Proving the ground-state spin of a six-site piece of the triangular lattice as a site energy varies

The sites, with one orbital each, lie on a triangular grid:

   1   2
 3   4   5
   6

The nine nearest-neighbour bonds are 1–2, 3–4–5, 1–3, 1–4, 2–4, 2–5, 3–6 and 4–6. The Hamiltonian is H = −t Σ hᵢⱼ + U Σ nᵢ↑nᵢ↓, where hᵢⱼ = Σσ (c†ᵢσ cⱼσ + h.c.) hops along a bond. Here t = −1 and U = 8, so energies are in units of |t|.

Let H(λ) be this Hamiltonian with the energy of sites 5 and 6 lowered by λ. E(S) is the finite model's lowest energy with four electrons and total spin S. Which spin is lowest at each point of 4 ≤ λ ≤ 6?

Lower bounds are rounded down, intervals where the spin is proved are rounded inwards, and those that contain a crossing outwards. Percentages come from the printed intervals.

Values on a grid prove nothing in between, but each E is a minimum of functions linear in λ, and so is concave. It therefore lies above the chord through any two lower bounds, between their points, and below the straight line ⟨H(λ)⟩ of any one trial state, whose slope is that state's occupation of the shifted sites, with a minus sign. The lower bounds below come from verified Cholesky factorizations (the numbers of multiplets are 105 for S = 0 and 105 for S = 1; 0.07 s in all), and the lines from the lowest state at each point, rounded upwards.

λ | E(0) ≥ | line above E(0) | E(1) ≥ | line above E(1) | other spins ≥
4 | −11.4281 | −3.4652 − 1.9906λ | −11.4844 | −3.7363 − 1.9369λ | −11.0964
5 | −13.4431 | −3.2393 − 2.0407λ | −13.4554 | −3.4286 − 2.0053λ | −13.0150
5.3 | −14.0579 | −3.1495 − 2.0581λ | −14.0603 | −3.3157 − 2.0272λ | −13.5952
5.5 | −14.4708 | −3.0811 − 2.0708λ | −14.4672 | −3.2318 − 2.0427λ | −13.9829
6 | −15.5150 | −2.8713 − 2.1072λ | −15.4992 | −2.981 − 2.0863λ | −14.9551

The lines above E(1) from λ = 4 and 5 meet at λ ≈ 4.49854, at a height of −12.4495. The nearest rival chord, under E(0), is at −12.4327 there and clears both ends too, so S = 1 on that whole interval. Between λ = 5.3 and 5.5, the chord under E(0) minus the line −3.3157 − 2.0272λ above E(1) goes from 0.00196 to −0.0055, which gives S = 1 from 5.3 up to 5.35. Between λ = 5.5 and 5.3, the chord under E(1) minus the line −3.0811 − 2.0708λ above E(0) goes from 0.0033 to −0.00396, which gives S = 0 from 5.5 down to 5.41. The points were chosen one at a time, each near the middle of a long stretch that was still open. Using every interval's chords and the lines from its two ends, they decide this much:

point added | proved | share of the range left open
4 and 6 | S = 1 on (4, 4.52); S = 0 on (5.85, 6) | 67%
5 | S = 1 on (4, 5.18); S = 0 on (5.76, 6) | 29%
5.5 | S = 1 on (4, 5.23); S = 0 on (5.44, 6) | 11%
5.3 | S = 1 on (4, 5.35); S = 0 on (5.41, 6) | 3.0%

The triplet and the singlet cross somewhere in 5.35 ≤ λ ≤ 5.41. At λ = 5.3 their lines' slopes are −2.0272 and −2.0581, so raising λ favours the singlet.